Raising a lower bound with batches of operators: 6 electrons in 6 orbitals of the cation C=[C+]F with its C1–C2 bond stretched to 2.15 Å

The cation C₂H₂F⁺ (SMILES C=[C+]F, with its heavy atoms numbered from the left), with its C1–C2 bond stretched from 1.24 to 2.15 Å. Bond lengths in Å: C2–F 1.22. We keep 6 electrons in 6 localized RHF/cc-pVDZ orbitals, and freeze the other 16. Filled in the mean field: 1 = σ(C2–F), 2 = s(C2), 3 = π(C1–C2). Empty: 4 = π*(C1–C2), 5 = sp(C1), 6 = σ*(C2–F).

Let a_p and b_p remove an up and a down electron from orbital p, and E_pq = a_p†a_q + b_p†b_q. Then H = Σ h_pq E_pq + ½ Σ (pq|rs) (E_pq E_rs − δ_qr E_ps) is defined by these rounded integrals, with h_pq = h_qp and (pq|rs) = (qp|rs) = (rs|pq). Any others are set to zero. That can drop small repulsion integrals, apart from their mean field, which we add to h. With that and the rounding, this H is only a model of the active space. Energies are in millihartree.
h11 = −4130, h22 = −3118, h33 = −2220, h44 = −2552, h55 = −2159, h66 = −2545, h12 = −147, h15 = −28, h16 = −71, h25 = 196, h26 = −14, h34 = 421, h56 = 52
(11|11) = 1005, (11|22) = 403, (11|33) = 271, (11|44) = 428, (11|55) = 232, (11|66) = 773, (22|22) = 619, (22|33) = 373, (22|44) = 461, (22|55) = 396, (22|66) = 470, (33|33) = 400, (33|44) = 379, (33|55) = 444, (33|66) = 297, (44|44) = 448, (44|55) = 384, (44|66) = 444, (55|55) = 638, (55|66) = 268, (66|66) = 688
(14|14) = 13, (16|16) = 183, (23|23) = 39, (24|24) = 58, (25|25) = 67, (26|26) = 44, (34|34) = 147, (35|35) = 25, (36|36) = 10, (45|45) = 20, (46|46) = 28
(11|15) = 44, (11|16) = −149, (11|25) = −71, (11|26) = 71, (11|34) = −141, (11|56) = −12, (22|16) = 78, (22|25) = −90, (22|26) = −63, (22|34) = −114, (22|56) = 26, (33|15) = −8, (33|16) = 38, (33|25) = 17, (33|26) = −22, (33|34) = 47, (33|56) = 10, (44|16) = 43, (44|25) = −43, (44|34) = −59, (44|56) = 10, (55|12) = −13, (55|15) = −19, (55|16) = 34, (55|25) = 75, (55|26) = −43, (55|34) = 105, (55|56) = 17, (66|15) = 30, (66|16) = −49, (66|25) = −84, (66|26) = 33, (66|34) = −144
(12|16) = 21, (12|26) = 12, (12|34) = −11, (13|24) = −9, (13|46) = −10, (14|23) = −10, (14|24) = 13, (14|36) = −9, (14|46) = 12, (15|16) = −11, (15|25) = −10, (15|34) = −13, (16|25) = −19, (16|26) = −18, (16|34) = −25, (16|56) = 14, (23|24) = −43, (23|45) = 22, (23|46) = −14, (24|35) = 14, (24|36) = −11, (24|45) = −20, (24|46) = 21, (25|34) = 79, (26|34) = −11, (26|56) = −12, (35|45) = 11, (36|46) = −16

E₀ is the lowest energy of this finite-basis H for 6 electrons with total spin 0. ⟨H⟩ is linear in the moments γ_pq = ⟨E_pq⟩ and Γ(pq|rs) = ⟨E_pq E_rs⟩ − δ_qr γ_ps, the spin-free one- and two-electron reduced density matrices (RDMs). As H is real, we can take the state to be real, with γ_pq = γ_qp and Γ(pq|rs) = Γ(rs|pq) = Γ(qp|sr). Minimizing ⟨H⟩ over all values of the moments that meet a chosen set of necessary conditions is a semidefinite program, and gives a lower bound (the variational 2-RDM method, or bootstrap).

Our operators are the excitations E_pq, the triplet excitations M_pq = √6 b_p†a_q, the singlet pairs S_pq = b_q a_p + b_p a_q, the triplet pairs T_pq = √6 a_q a_p, the hole pairs S† and T†, and c_p = √2 a_p and c†. The square roots only clear fractions. Averaging a state over all directions of its spin leaves γ and Γ unchanged, so we always do so, for trial states too. Then γ and Γ determine the averages of our operators' products.

The N-representability conditions that we impose are:
- Sum rules, two for the number of electrons and one for the total spin: Σ γ_pp = 6, Σ_r Γ(pq|rr) = 5γ_pq and Σ_r Γ(pr|rq) = −γ_pq.
- Box bounds: 0 ≤ γ_pp ≤ 2, 0 ≤ Γ(pp|qq) ≤ 4, and any other γ is within ±1 and Γ within ±2.
- ⟨A†A⟩ ≥ 0 for each single operator A above.
- The square O†O has ⟨O†O⟩ ≥ 0 for every real combination O of the operators in a chosen basis, so that their moment matrix ⟨A†B⟩ is positive semidefinite. It has a block for each type of operator, and the constant 1 counts as type E. Complete blocks give the P (S, T), Q (S†, T†) and G (E, M) conditions.

This H is small enough to diagonalize, so we do that first. To make a trial state, we take the main kets of the exact lowest state, and optimize and round their amplitudes. This trial state, which we don't normalize, gives an upper bound. In its kets, pq creates the singlet pair a_p†b_q† + a_q†b_p†, and pp creates a_p†b_p†.
ψ = 200|11 22 33⟩ − 88|11 22 44⟩ − 40|11 22 34⟩ − 27|11 25 34⟩ + 24|11 25 33⟩ − 16|11 24 35⟩ − 13|11 33 55⟩ − 12|22 33 66⟩ − 10|11 22 55⟩ + 9|11 44 55⟩ − 8|11 25 44⟩ − 6|11 33 44⟩ − 5|11 23 46⟩ + 5|22 44 66⟩ − 4|11 33 66⟩ + 4|11 34 55⟩ − 4|15 22 33⟩ + 4|15 22 34⟩ + 2|11 26 44⟩ − 2|12 33 55⟩ − 2|12 33 66⟩ + 2|14 22 35⟩ + 2|22 34 66⟩ − |13 22 46⟩ + |16 25 33⟩ − |16 25 44⟩ + |22 33 56⟩ − |23 45 66⟩ − |25 33 66⟩
Its energy is U ≈ −12920.134, and its correlation energy, counted from its first ket, is 118. The orbitals hold 1.99, 1.92, 1.61, 0.39, 0.08 and 0.01 electrons. By the gap we mean U minus the lower bound, and by a gain or loss a rise or fall of the lower bound. We also solve with complete blocks beforehand, and use that bound and E₀ to judge our progress and decide when to stop.

We start with these operators in the basis:
Complete blocks: S, T
The bound is then −14078.

For a large molecule, one solve for each operator is too slow, so here we add batches of up to 8. A candidate is an operator or small group that would give its block a negative eigenvalue at the minimizer, and its square is that of the lowest eigenvector. In each round we shortlist up to 80 candidates, by cheap estimates that use ψ. Choices are made before rounding, and ties or very near ties are broken arbitrarily. Gains, losses and computed bounds follow from the rounded gaps, so a very small gain or loss shows as zero. Moments, matrix entries, weights and other diagnostics are each rounded from unrounded values, so they can disagree in the last digits, or show as zero when small. Numbers are computed in floating point unless they are called proved. Proved bounds are rounded outwards, and the windows between them come from the printed numbers, as do percentages. By the minimizer we mean the optimal moments, taken near their analytic centre if they aren't unique.

If a square averages to −v at the minimizer, forcing it up to zero should raise the bound by about kv²/2, where k is its stiffness. A new operator often gains more than that, since it allows other squares too. One extra solve gives the stiffness of every square: 1/k = gᵀ(∇²Φ)⁻¹g, where g is the gradient of that average with respect to the independent moments, and Φ = −μ Σ log det is the interior-point solver's barrier, summed over the blocks and scalar inequalities, at the central path's point with μ = gap/200.

Candidates can overlap, if they push the minimizer the same way. With C_ij = g_iᵀ(∇²Φ)⁻¹g_j, the overlap of two is C_ij/√(C_ii C_jj), and a batch's joint estimate is the maximum of w·v − wᵀCw/2 over weights w ≥ 0. We fill batches in several ways: by violation per operator, by estimate per operator, by whatever adds most to the joint estimate per operator, and by estimate within each of the two most promising blocks, if that gives a full batch that is new. To offset the factors √6, we divide the violations in blocks M, T and T† by 3 before comparing them. We then solve again for each batch and keep the best. The gains of single candidates and pairs are shown only for comparison, and the pairs are mostly those with the lowest and highest overlaps.

The dual solution is a certificate: it writes ⟨H⟩ as the bound plus nonnegative terms, such as weighted squares. A term's slack is its value in ψ, so the slacks add up to the gap and show where the bound, or ψ, falls short. In a tight certificate, an operator's square can therefore have a large weight only if the operator nearly annihilates ψ. A certificate's split into squares isn't unique, so squares that we quote in different places can come from different splits.

Round 1. The gap is 1158.
Terms with most slack, taking at most one from each block: the square of T35 + 0.81 T45 − 0.67 T23 + 0.42 T13 + … with weight 59 has 230; the square of S16 + 0.94 S12 − 0.91 S22 + 0.79 S26 + … with weight 33 has 155.
The off-diagonal moments that lower the minimizer's energy most, relative to ψ, are Γ(11|34) = 0.74 (−0.37 in ψ; coefficient −282 in ⟨H⟩, counting every term with this moment), Γ(11|25) = 2 (0.47 in ψ; coefficient −142 in ⟨H⟩) and γ12 = 0.74 (0.01 in ψ; coefficient −294 in ⟨H⟩).
The candidates in any of the batches:
add | lowest eigenvector of the enlarged matrix | eigenvalue −v | eigenvector's square in ψ | k | kv²/2 | gain
E11, E21, E25, E55 | 0.6 E21 − 0.5 E25 − 0.5 E55 + 0.4 E11 | −2.9 | 0.34 | 50 | 210 | 137
M11, M12 | 0.7 M11 − 0.7 M12 | −4.2 | 0.01 | 25 | 221 | 133
M12, M16 | 0.7 M12 − 0.7 M16 | −1.3 | 0.02 | 85 | 72 | 100
S11†, S12† | 0.7 S11† + 0.7 S12† | −2.8 | 0.01 | 59 | 231 | 134
S25†, S55† | 0.7 S25† + 0.7 S55† | −1.6 | 1.3 | 74 | 95 | 61
T16†, T26† | 0.7 T16† + 0.7 T26† | −2.2 | 0.08 | 67 | 162 | 132
c1†, c2† | 0.7 c1† + 0.7 c2† | −0.67 | 0.029 | 560 | 126 | 104
Some pairs of them:
one | other | overlap | gain from both
E11, E21, E25, E55 | S11†, S12† | 0.51 | 188
M11, M12 | S11†, S12† | 0.95 | 134
M12, M16 | c1†, c2† | −0.13 | 245
T16†, T26† | c1†, c2† | 0.65 | 137
The batches:
filled by | candidates | sum of estimates | joint estimate | gain
most violated | S11†, S12†; S25†, S55†; E11, E21, E25, E55 | 536 | 324 | 198
highest estimates | S11†, S12†; M11, M12; T16†, T26†; c1†, c2† | 740 | 380 | 219
best joint estimate | S11†, S12†; T16†, T26†; S25†, S55†; M12, M16 | 560 | 503 | 353
We keep M12, M16, S11†, S12†, S25†, S55†, T16† and T26†. Since M12 puts an electron into the nearly full σ(C2–F), it nearly annihilates ψ, and its square averages to only 0.025 there. The new certificate has M12 in the square of M12 − 0.79 M16, with weight 60.

Round 2. The gap is 805.
Slack in each block or other part of the certificate, leaving out any that rounds to zero: single operators 5, M 2, S 421, S† 28, T 349.
The candidates in any of the batches:
add | eigenvector | −v | in ψ | k | kv²/2 | gain
E13, E23 | 0.7 E13 − 0.7 E23 | −1.1 | 0.07 | 40 | 24 | 20
M11 | 0.7 M16 + 0.7 M11 + … | −1.5 | 0.01 | 44 | 50 | 69
M13, M14 | 0.7 M13 + 0.7 M14 | −1.6 | 0.01 | 76 | 97 | 114
M15 | 0.7 M15 + 0.7 M12 − 0.1 M16 | −0.85 | 0.014 | 28 | 10 | 21
M23, M32 | 0.8 M23 − 0.6 M32 | −2.1 | 0.53 | 11 | 24 | 13
M33 | 0.7 M12 + 0.7 M33 − 0.06 M16 | −1.9 | 0.16 | 15 | 27 | 22
M34 | 0.8 M12 + 0.6 M34 − 0.08 M16 | −1.0 | 0.33 | 26 | 13 | 19
S15† | 0.7 S15† − 0.5 S12† + 0.3 S25† + 0.3 S11† + … | −0.36 | 0.008 | 110 | 7 | 16
S16† | 0.7 S16† − 0.7 S11† + … | −1.0 | 0.01 | 130 | 65 | 77
S22† | 0.7 S22† + 0.7 S12† − 0.1 S11† − 0.1 S25† + … | −1.4 | 0.01 | 33 | 32 | 32
S26† | 0.8 S12† + 0.6 S26† − 0.2 S25† − 0.1 S55† + … | −0.39 | 0.049 | 300 | 23 | 29
S33† | 0.5 S33† − 0.5 S11† − 0.5 S12† + 0.4 S25† + … | −0.87 | 0.18 | 14 | 5 | 20
S34† | 0.6 S25† − 0.5 S12† − 0.5 S34† − 0.4 S11† + … | −0.27 | 0.10 | 79 | 3 | 14
S44† | 0.8 S11† + 0.4 S12† + 0.4 S44† − 0.3 S25† + … | −0.44 | 0.43 | 29 | 3 | 9
S66† | S11† + 0.2 S66† − 0.2 S12† + 0.06 S55† + … | −0.23 | 0.15 | 550 | 15 | 23
T13†, T14† | 0.7 T14† − 0.7 T13† | −1.6 | 0.01 | 76 | 97 | 69
Some pairs of them:
one | other | overlap | gain from both
M11 | S16† | 0.92 | 77
M23, M32 | S44† | −0.30 | 26
M33 | S15† | −0.04 | 46
S33† | S34† | 0.81 | 28
The batches:
filled by | candidates | sum of estimates | joint estimate | gain
most violated | S22†; S16†; S33†; M33; E13, E23; M11; S44† | 206 | 125 | 148
highest estimates | S16†; T13†, T14†; M13, M14; M11; S22†; M33 | 368 | 259 | 267
best joint estimate | S16†; M13, M14; S22†; M15; S26†; T13†, T14† | 324 | 309 | 322
block M only | M13, M14; M11; M33; M34; M23, M32; M15 | 221 | 215 | 255
block S† only | S16†; S22†; S26†; S66†; S15†; S33†; S34†; S44† | 153 | 159 | 222
We keep M13, M14, M15, S16†, S22†, S26†, T13† and T14†. Since M13 puts an electron into the nearly full σ(C2–F), it nearly annihilates ψ, and its square averages to only 0.020 there. The new certificate has M13 in the square of M13 + 0.56 M14, with weight 79, and its cross terms with M13 supply −175 of the coefficient −282 of Γ(11|34) in ⟨H⟩.

Round 3. The gap is 483.
Slack by part: single operators 2, M 4, S 274, S† 25, T 177, T† 1.
Terms with most slack: the square of T35 + 0.83 T45 − 0.33 T23 − 0.21 T24 + … with weight 107 has 116; the square of S24 − 0.61 S23 − 0.48 S45 + 0.29 S35 + … with weight 123 has 99.
The candidates in any of the batches:
add | eigenvector | −v | in ψ | k | kv²/2 | gain
M11 | 0.7 M15 − 0.7 M11 + 0.05 M12 + … | −1.3 | <0.01 | 38 | 32 | 16
M23, M32 | 0.7 M23 − 0.5 M32 − 0.4 M13 − 0.09 M14 | −2.2 | 0.44 | 10 | 24 | 13
M24 | 0.7 M13 + 0.6 M24 + 0.4 M14 | −1.4 | 0.05 | 14 | 14 | 5
M33 | 0.8 M15 + 0.6 M33 + 0.1 M12 + 0.03 M16 | −1.0 | 0.12 | 19 | 10 | 4
M43 | 0.7 M15 + 0.6 M12 − 0.5 M43 − 0.2 M16 | −1.0 | 1.0 | 13 | 7 | 5
M61 | 0.8 M16 − 0.6 M12 − 0.1 M15 − 0.1 M61 | −0.072 | 0.056 | 580 | 2 | 4
M62 | M15 + 0.2 M62 + 0.1 M16 + 0.06 M12 | −0.13 | 0.15 | 210 | 2 | 5
S15† | 0.7 S11† + 0.7 S15† − 0.2 S22† − 0.2 S55† + … | −0.80 | 0.10 | 110 | 35 | 21
S33† | 0.6 S22† + 0.6 S33† − 0.4 S11† + 0.2 S25† + … | −1.6 | 0.26 | 34 | 44 | 25
S34† | 0.7 S22† − 0.6 S34† − 0.3 S11† + 0.2 S55† + … | −0.59 | 0.14 | 180 | 31 | 21
S44† | 0.6 S22† − 0.5 S11† − 0.4 S44† − 0.3 S12† + … | −0.61 | 0.65 | 59 | 11 | 15
S56† | 0.7 S22† − 0.4 S56† + 0.3 S12† + 0.3 S16† + … | −0.30 | 0.45 | 170 | 8 | 10
S66† | 0.8 S11† + 0.5 S26† + 0.3 S16† + 0.2 S66† + … | −0.16 | 0.22 | 340 | 4 | 7
T12† | 0.7 T12† + 0.7 T16† − 0.2 T26† | −0.48 | 0.019 | 79 | 9 | 10
T23† | 0.6 T23† − 0.6 T14† + 0.5 T13† | −1.8 | 0.02 | 26 | 42 | 17
Some pairs of them:
one | other | overlap | gain from both
M11 | S15† | 0.74 | 22
M23, M32 | S66† | 0.08 | 19
M33 | M43 | 0.80 | 6
S15† | S34† | −0.15 | 45
The batches:
filled by | candidates | sum of estimates | joint estimate | gain
most violated | S33†; S15†; S44†; T23†; S34†; M24; M11; M33 | 219 | 153 | 82
highest estimates | S33†; T23†; S15†; S34†; M11; M24; M23, M32 | 222 | 154 | 82
best joint estimate | S33†; T23†; S15†; T12†; S56†; S34†; M11; S66† | 205 | 170 | 99
block M only | M11; M24; M23, M32; M33; M43; M62; M61 | 91 | 65 | 50
We keep M11, S15†, S33†, S34†, S56†, S66†, T12† and T23†.

Round 4. The gap is 384.
Off the diagonal, the energy is lowered most by Γ(25|34) = −1.13 (−0.26 in ψ; coefficient 158 in ⟨H⟩), Γ(22|34) = 0.18 (−0.35 in ψ; coefficient −228 in ⟨H⟩) and Γ(11|34) = 0.04 (−0.37 in ψ; coefficient −282 in ⟨H⟩).
The candidates in any of the batches:
add | eigenvector | −v | in ψ | k | kv²/2 | gain
E12, E16 | 0.8 E12 − 0.6 E16 | −0.11 | 0.008 | 390 | 2 | 5
E14, E23 | 0.7 E23 + 0.7 E14 | −0.55 | 0.056 | 14 | 2 | 3
E21, E26 | 0.8 E26 − 0.5 E21 | −0.18 | 0.023 | 270 | 4 | 7
E25, E34, E43, E52 | 0.6 E34 + 0.5 E43 + 0.5 E25 + 0.4 E52 | −0.92 | 0.25 | 110 | 47 | 36
M22, M34 | 0.8 M12 + 0.4 M34 + 0.4 M22 + 0.1 M11 + … | −0.79 | 0.19 | 41 | 13 | 7
M23, M32, M53, M54 | 0.6 M14 + 0.6 M23 − 0.4 M54 − 0.3 M32 + … | −1.2 | 0.53 | 10 | 7 | 10
M24 | 0.7 M13 + 0.5 M14 + 0.5 M24 | −0.51 | 0.035 | 21 | 3 | 3
M25 | 0.7 M25 − 0.5 M12 − 0.5 M11 + 0.2 M15 + … | −0.33 | 0.029 | 52 | 3 | 4
M34, M43 | 0.7 M34 + 0.6 M12 − 0.4 M43 + 0.06 M15 + … | −1.2 | 0.10 | 10 | 7 | 5
S14†, S23† | 0.7 S14† − 0.7 S23† | −0.59 | 0.047 | 52 | 9 | 3
S23†, S24† | 0.7 S24† − 0.7 S23† | −0.24 | 0.013 | 390 | 11 | 7
S44† | 0.6 S22† + 0.6 S33† + 0.4 S12† + 0.4 S44† + … | −0.26 | 0.069 | 160 | 5 | 6
T15† | 0.7 T15† − 0.6 T12† + 0.3 T26† − 0.2 T16† | −0.49 | 0.035 | 77 | 9 | 16
T24† | 0.7 T24† − 0.7 T13† − 0.2 T23† + 0.1 T14† | −1.4 | 0.09 | 4.2 | 4 | 6
T25† | 0.7 T25† + 0.6 T12† − 0.2 T26† + 0.2 T16† | −0.29 | 0.026 | 15 | 1 | 2
Some pairs of them:
one | other | overlap | gain from both
E14, E23 | T24† | 0.94 | 6
E25, E34, E43, E52 | T25† | −0.36 | 49
M24 | S14†, S23† | 0.85 | 3
S23†, S24† | T15† | −0.17 | 24
The batches:
filled by | candidates | sum of estimates | joint estimate | gain
most violated | T24†; S14†, S23†; E14, E23; S44†; M34, M43 | 27 | 17 | 21
highest estimates | E25, E34, E43, E52; T15†; M22, M34; S44† | 74 | 80 | 64
best joint estimate | E25, E34, E43, E52; T15†; S23†, S24†; T25† | 68 | 129 | 84
block E only | E25, E34, E43, E52; E21, E26; E12, E16 | 53 | 54 | 69
block M only | M22, M34; M25; M24; M23, M32, M53, M54 | 26 | 24 | 35
We keep E25, E34, E43, E52, S23†, S24†, T15† and T25†.

Round 5. The gap is 300.
Terms with most slack: the square of S25† + 0.73 S55† + 0.51 S16† − 0.17 S15† + … with weight 52 has 69; the square of T35 + 0.68 T45 − 0.16 T23 + 0.08 T36 + … with weight 122 has 58.
The candidates in any of the batches:
add | eigenvector | −v | in ψ | k | kv²/2 | gain
E12 | 0.8 E12 − 0.5 E43 − 0.3 E34 − 0.2 E52 + … | −0.88 | 0.38 | 20 | 8 | 7
E15 | 0.8 E15 − 0.6 E43 + 0.2 E25 − 0.2 E52 + … | −0.75 | 0.68 | 18 | 5 | 3
E16 | 0.7 E16 − 0.5 E34 − 0.4 E25 − 0.3 E43 + … | −0.38 | 0.093 | 210 | 15 | 15
E21 | 0.6 E34 − 0.6 E21 + 0.3 E25 + 0.3 E43 + … | −0.67 | 0.10 | 21 | 5 | 4
E22, E33 | 0.5 E22 − 0.5 E33 − 0.4 E34 − 0.4 E25 + … | −1.2 | 0.20 | 170 | 122 | 100
E44 | 0.6 E25 − 0.5 E44 + 0.4 E34 + 0.4 E52 + … | −0.66 | 0.24 | 120 | 26 | 30
E44, E55 | 0.5 E55 − 0.5 E44 + 0.4 E34 + 0.4 E25 + … | −1.3 | 0.19 | 150 | 127 | 121
E55 | 0.6 E34 + 0.6 E55 + 0.5 E43 + 0.3 E25 + … | −0.56 | 0.12 | 280 | 44 | 48
E66 | 0.6 E34 + 0.5 E25 + 0.4 E43 − 0.4 E66 + … | −0.025 | 0.081 | 940 | <1 | 1
M22 | 0.9 M12 + 0.3 M22 − 0.2 M16 − 0.1 M15 + … | −0.11 | 0.021 | 190 | 1 | 1
M23, M24 | 0.6 M23 + 0.6 M14 + 0.5 M24 + 0.3 M13 | −1.8 | 0.02 | 11 | 18 | 15
M34 | 0.9 M12 + 0.4 M34 + 0.2 M11 − 0.06 M15 + … | −0.42 | 0.17 | 39 | 3 | 3
M53 | 0.8 M14 + 0.6 M53 − 0.3 M13 | −0.77 | 1.4 | 5.0 | 1 | 3
M55 | 0.8 M12 − 0.5 M15 − 0.3 M55 − 0.2 M11 + … | −0.12 | 0.017 | 99 | 1 | 1
M62 | 0.9 M15 − 0.4 M12 + 0.3 M16 + 0.1 M62 + … | −0.054 | 0.070 | 350 | 1 | 1
M64 | 0.8 M13 + 0.6 M14 + 0.2 M64 | −0.12 | 0.062 | 250 | 2 | 3
S13† | 0.7 S13† − 0.5 S24† + 0.4 S23† | −0.47 | 0.005 | 42 | 5 | 2
S14† | 0.8 S14† − 0.6 S23† + 0.3 S24† | −0.52 | 0.025 | 81 | 11 | 5
T24† | 0.7 T13† − 0.7 T24† + 0.3 T23† − 0.04 T14† | −1.6 | 0.08 | 4.7 | 6 | 3
Some pairs of them:
one | other | overlap | gain from both
E12 | E21 | 0.99 | 7
E21 | T24† | 0.93 | 4
M64 | S14† | −0.04 | 9
S13† | S14† | −0.45 | 31
The batches:
filled by | candidates | sum of estimates | joint estimate | gain
most violated | E12; E15; E21; E44; E22, E33; E55; T24† | 216 | 154 | 188
highest estimates | E44, E55; E22, E33; E16; S14†; M23, M24 | 293 | 200 | 202
best joint estimate | E44, E55; E22, E33; E66; S14†; S13†; E16 | 280 | 240 | 224
block E only | E44, E55; E22, E33; E16; E12; E15; E21 | 282 | 181 | 207
block M only | M23, M24; M34; M64; M53; M22; M55; M62 | 27 | 33 | 33
We keep E16, E22, E33, E44, E55, E66, S13† and S14†. To see why E33 and E22 go together, note that E33|11 22 33⟩ = E22|11 22 33⟩. So this ket of ψ is annihilated by E33 − E22. Its square averages to 0.67 in ψ, against 3.1 for E33 alone. The new certificate has E22 in the square of E25 + 0.78 E55 + 0.77 E34 + 0.56 E43 + 0.38 E33 − 0.35 E22 + …, with weight 90, and its cross terms with E22 supply −85 of the coefficient −228 of Γ(22|34) in ⟨H⟩.

Round 6. The gap is 76.3.
Slack by part: E 13, S 32, S† 11, T 16, T† 4.
Off the diagonal, the energy is lowered most by Γ(16|16) = −0.24 (−0.11 in ψ; coefficient 183 in ⟨H⟩), Γ(24|24) = −0.43 (−0.05 in ψ; coefficient 58 in ⟨H⟩), Γ(11|34) = −0.32 (−0.37 in ψ; coefficient −282 in ⟨H⟩) and Γ(12|34) = 0.65 (−0.01 in ψ; coefficient −22 in ⟨H⟩).
The candidates in any of the batches:
add | eigenvector | −v | in ψ | k | kv²/2 | gain
1 | 0.5 E55 + 0.4 E25 + 0.3 E34 − 0.6 + … | −0.011 | 0.014 | 36000 | 2.2 | 5.7
E11 | 0.5 E55 + 0.4 E25 − 0.4 E11 + 0.4 E34 + … | −0.041 | 0.017 | 2300 | 1.9 | 5.7
E12 | 0.8 E12 − 0.4 E43 − 0.3 E34 − 0.2 E55 + … | −0.31 | 0.15 | 19 | 0.9 | 2.4
E14, E23 | 0.7 E14 + 0.7 E23 | −0.61 | 0.048 | 10 | 1.9 | 1.6
E15 | 0.7 E15 − 0.5 E34 − 0.4 E43 − 0.2 E33 + … | −0.47 | 0.056 | 140 | 15 | 16.2
E21 | 0.7 E21 − 0.7 E34 − 0.2 E43 − 0.2 E55 + … | −0.41 | 0.068 | 12 | 1.0 | 1.5
E26 | 0.8 E26 − 0.4 E55 − 0.3 E34 + 0.3 E44 + … | −0.092 | 0.011 | 190 | 0.8 | 2.3
E51 | 0.7 E34 + 0.4 E43 + 0.4 E25 − 0.3 E51 + … | −0.13 | 0.16 | 420 | 3.5 | 10.0
E61 | 0.9 E16 − 0.3 E25 + 0.1 E22 + 0.1 E61 + … | −0.038 | 0.042 | 5300 | 3.8 | 5.0
M23 | 0.8 M14 + 0.7 M23 + 0.03 M13 | −0.45 | 0.057 | 10 | 1.0 | 1.0
S44† | 0.7 S22† + 0.4 S44† + 0.4 S33† − 0.3 S34† + … | −0.60 | 0.087 | 100 | 18 | 18.7
S45† | 0.8 S23† − 0.5 S24† − 0.2 S13† + 0.2 S45† + … | −0.031 | 0.021 | 720 | 0.3 | 0.7
S46† | 0.6 S24† − 0.6 S23† − 0.5 S13† + 0.1 S46† + … | −0.028 | 0.025 | 2000 | 0.8 | 1.9
T24† | 0.7 T13† − 0.7 T24† + 0.1 T23† + … | −1.1 | 0.08 | 2.5 | 1.5 | 1.9
T45† | 0.9 T13† − 0.2 T14† + 0.2 T23† + 0.2 T45† | −0.15 | 0.20 | 210 | 2.4 | 4.5
Some pairs of them:
one | other | overlap | gain from both
E12 | E21 | 0.99 | 2.5
E12 | E61 | 0.04 | 7.3
E14, E23 | T24† | 0.99 | 1.9
E21 | T45† | −0.37 | 5.1
The batches:
filled by | candidates | sum of estimates | joint estimate | gain
most violated | S44†; E15; E21; T24†; E12; E14, E23; M23 | 39.3 | 31 | 33.1
highest estimates | S44†; E15; E61; E51; 1; T45†; E11; T24† | 48.3 | 38 | 45.5
best joint estimate | S44†; E15; S45†; E61; 1; S46†; E26; T45† | 43.3 | 47 | 52.5
block E only | E15; E61; E51; 1; E11; E21; E12; E26 | 29.1 | 24 | 32.5
We keep the constant, E15, E26, E61, S44†, S45†, S46† and T45†. Note that E16|22 33 66⟩ = E61|11 22 33⟩. These kets have amplitudes −12 and 200 in ψ, so they cancel in E16 + 0.06 E61. Its square averages to 0.00068 in ψ, against 0.0071 for E16 alone. The new certificate has E61 in the square of E16 + 0.16 E22 + 0.09 E61 − 0.41 + …, with weight 460, and its cross terms with E61 supply 79 of the coefficient 183 of Γ(16|16) in ⟨H⟩.

Round 7. The gap is 23.75.
Slack by part: single operators 0.6, E 8.0, S 6.2, S† 4.5, T 3.1, T† 1.4.
Off the diagonal, the energy is lowered most by Γ(25|34) = −0.33 (−0.26 in ψ; coefficient 158 in ⟨H⟩), Γ(16|16) = −0.16 (−0.11 in ψ; coefficient 183 in ⟨H⟩), Γ(34|55) = −0.06 (−0.02 in ψ; coefficient 210 in ⟨H⟩) and Γ(22|25) = 0.30 (0.25 in ψ; coefficient −180 in ⟨H⟩).
The candidates in any of the batches:
add | eigenvector | −v | in ψ | k | kv²/2 | gain
E12 | 0.8 E12 − 0.4 E34 + 0.3 E15 − 0.2 E43 + … | −0.019 | 0.016 | 58 | 0.01 | 0.27
E14, E23, E53, E54 | 0.7 E23 + 0.6 E14 + 0.3 E54 + 0.2 E53 | −0.11 | 0.014 | 13 | 0.08 | 0.81
E23, E53, E54 | 0.9 E23 + 0.4 E54 + 0.2 E53 | −0.051 | 0.011 | 410 | 0.53 | 0.66
E24, E31 | E24 + 0.2 E31 | −0.022 | 0.028 | 160 | 0.04 | 0.13
E51 | 0.7 E34 + 0.4 E43 + 0.4 E55 − 0.05 E51 + … | −0.0036 | 0.025 | 8500 | 0.06 | 0.50
E56 | 0.7 E26 + 0.5 E56 + 0.2 E16 + 0.2 E25 + … | −0.0067 | 0.0042 | 3000 | 0.07 | 0.20
E62 | 0.8 E26 + 0.4 E15 − 0.3 E16 + 0.05 E62 + … | −0.0044 | 0.0068 | 9600 | 0.09 | 0.70
M25, M44 | 0.7 M25 + 0.5 M44 − 0.3 M15 − 0.3 M16 + … | −0.071 | 0.049 | 93 | 0.23 | 0.31
M55 | 0.8 M12 − 0.6 M11 − 0.2 M55 − 0.2 M16 + … | −0.0089 | 0.016 | 1300 | 0.05 | 0.10
S35† | 0.7 S23† + 0.5 S14† + 0.4 S35† + 0.2 S24† + … | −0.041 | 0.020 | 260 | 0.22 | 0.40
S36† | 0.9 S14† + 0.4 S24† − 0.2 S36† − 0.07 S23† + … | −0.010 | 0.013 | 3400 | 0.17 | 0.37
T24† | 0.8 T13† − 0.6 T24† + 0.2 T23† + 0.1 T45† + … | −0.10 | 0.046 | 2.6 | 0.01 | 0.03
T34† | 0.7 T12† + 0.7 T34† + 0.1 T15† + 0.07 T25† + … | −0.12 | 0.018 | 7.5 | 0.05 | 0.11
Some pairs of them:
one | other | overlap | gain from both
E12 | M25, M44 | −0.16 | 0.52
E14, E23, E53, E54 | S36† | 0.03 | 1.17
E14, E23, E53, E54 | T24† | 0.98 | 0.86
E24, E31 | T34† | 0.98 | 0.20
The batches:
filled by | candidates | sum of estimates | joint estimate | gain
most violated | T34†; S35†; T24†; E14, E23, E53, E54; E12 | 0.37 | 0.34 | 1.89
highest estimates | S35†; E23, E53, E54; S36†; M25, M44; E62 | 1.24 | 0.91 | 2.33
best joint estimate | S35†; S36†; E23, E53, E54; E51; T34†; M55 | 1.08 | 1.1 | 2.25
block E only | E23, E53, E54; E62; E56; E51; E24, E31 | 0.79 | 0.79 | 2.67
We keep E23, E24, E31, E51, E53, E54, E56 and E62.

Round 8. The gap is 21.08.
The candidates in any of the batches:
add | eigenvector | −v | in ψ | k | kv²/2 | gain
E12 | 0.7 E12 − 0.5 E34 − 0.3 E43 − 0.2 E33 + … | −0.048 | 0.021 | 35 | 0.04 | 0.23
E13 | 0.7 E13 − 0.6 E23 − 0.3 E54 − 0.2 E53 + … | −0.018 | 0.0085 | 310 | 0.05 | 0.09
E14 | 0.7 E14 + 0.7 E23 + 0.2 E54 + 0.2 E53 + … | −0.15 | 0.008 | 8.5 | 0.10 | 0.30
E21 | 0.7 E34 − 0.6 E21 + 0.2 E43 + 0.2 E33 + … | −0.095 | 0.034 | 9.4 | 0.04 | 0.09
E35 | 0.7 E35 + 0.7 E24 + 0.2 E23 + 0.08 E53 + … | −0.015 | 0.011 | 360 | 0.04 | 0.22
E42 | E24 + 0.3 E23 + 0.07 E53 + 0.04 E42 + … | −0.0028 | 0.011 | 7600 | 0.03 | 0.12
E63 | 0.8 E24 + 0.5 E23 + 0.2 E54 − 0.06 E63 + … | −0.0058 | 0.012 | 5000 | 0.08 | 0.24
E64 | 0.8 E23 − 0.5 E24 + 0.3 E54 − 0.1 E64 + … | −0.0070 | 0.0091 | 3800 | 0.09 | 0.20
M23 | 0.8 M14 + 0.6 M23 + 0.2 M13 | −0.060 | 0.044 | 8.1 | 0.01 | 0.02
M25, M44, M52 | 0.7 M25 − 0.5 M15 + 0.3 M44 − 0.3 M16 + … | −0.059 | 0.023 | 110 | 0.19 | 0.34
S35† | 0.7 S23† + 0.5 S14† − 0.4 S24† + 0.2 S35† + … | −0.016 | 0.013 | 780 | 0.10 | 0.48
S36† | 0.8 S14† + 0.5 S24† − 0.2 S36† + 0.2 S13† + … | −0.010 | 0.013 | 4000 | 0.20 | 0.38
T24† | 0.8 T13† − 0.6 T24† + 0.1 T45† + 0.1 T23† + … | −0.24 | 0.047 | 1.8 | 0.05 | 0.11
T34† | 0.7 T25† + 0.4 T15† + 0.4 T34† − 0.2 T16† + … | −0.013 | 0.012 | 280 | 0.02 | 0.08
Some pairs of them:
one | other | overlap | gain from both
E12 | E21 | 0.99 | 0.65
E13 | E42 | 0.01 | 0.21
E13 | S35† | −0.38 | 0.78
E21 | T24† | 1.00 | 0.15
The batches:
filled by | candidates | sum of estimates | joint estimate | gain
most violated | E14; E21; T24†; E12; M23; E13; S35†; E35 | 0.43 | 0.38 | 1.49
highest estimates | S36†; S35†; E14; E64; E63; M25, M44, M52 | 0.76 | 0.66 | 2.06
best joint estimate | S36†; E63; E64; E14; E13; S35†; T34†; E35 | 0.68 | 0.79 | 2.23
block E only | E14; E64; E63; E13; E21; E12; E35; E42 | 0.47 | 0.42 | 1.92
We keep E13, E14, E35, E63, E64, S35†, S36† and T34†. The new certificate has E63 in the square of E24 + 0.94 E23 + 0.39 E54 − 0.08 E63 + …, with weight 32, and its cross terms with E63 supply −4.9 of the coefficient −22 of Γ(24|36) in ⟨H⟩.

With 64 operators added, the bound is −12938.98 and the gap is 18.85. We stop here to keep the program small.

To judge what completing one block would gain, we can add up kv²/2 over the negative eigenvectors that it would have at the last minimizer:
block | lowest eigenvalue | Σ kv²/2 | gain
E | −0.033 | 0.57 | 1.10
M | −0.10 | 0.86 | 2.42
T† | −0.0045 | 0.01 | 0.05
Completing every block, which gives all of P, Q and G, would leave a gap of 15.25. Adding the T1 and T2 conditions as well, ⟨O†O + OO†⟩ ≥ 0 for every cubic O, would leave 2.713.

Call an orbital full if it holds over 1.5 electrons in ψ, empty if under 0.5, and otherwise half-full. This is what the bound loses when a whole class of operators is taken out of the basis, leaving aside the constant and any linear operators:
block | takes electrons from | puts them into | operators | loss
E | full | full | 5 | 24.4
E | empty | full | 8 | 278.3
E | full | empty | 7 | 207.0
E | empty | empty | 6 | 77.5
M | full | full | 3 | 0.00
M | empty | full | 3 | 0.00
S | full, full | – | 6 | 11.1
S | empty, full | – | 9 | 24.2
S | empty, empty | – | 6 | 58.2
S† | – | full, full | 6 | 104.6
S† | – | empty, full | 9 | 59.9
S† | – | empty, empty | 6 | 26.9
T | full, full | – | 3 | 0.59
T | empty, full | – | 9 | 2.29
T | empty, empty | – | 3 | 0.30
T† | – | full, full | 3 | 0.48
T† | – | empty, full | 6 | 3.44
T† | – | empty, empty | 1 | 0.04

The sum-of-squares certificate for the conditions that we chose, rounded to rational numbers and verified in exact arithmetic, proves E₀ ≥ −12938.99. These are some of its main squares:
weight | operator | slack
593 | E16 + 0.2 E22 + 0.15 E33 − 0.69 + … | 1.3
223 | E55 + 0.67 E33 + 0.66 E25 − 2.18 + … | 5.0
94 | S22† − 0.23 S25† − 0.2 S34† + 0.12 S44† + … | 0.8
39 | E23 + 0.46 E54 + 0.23 E53 − 0.12 E64 + … | 0.3
18 | E34 + 0.79 E33 − 0.69 E25 − 0.59 + … | 0.7
16 | S44 − 0.75 S34 − 0.57 S25 + 0.27 S33 + … | 0.5
Note that E23|11 25 33⟩ = −E53|11 22 33⟩. These kets have amplitudes 24 and 200 in ψ, so they cancel in E23 + 0.12 E53. Its square averages to 0.068 in ψ, against 0.10 for E23 alone.

With the trial state, we have proved −12938.99 ≤ E₀ ≤ −12920.13, a window of 18.86, or 16% of ψ's correlation energy. Our earlier diagonalization gave E₀ ≈ −12922.23, so the lower bound is off by 16.76 and the upper by 2.10.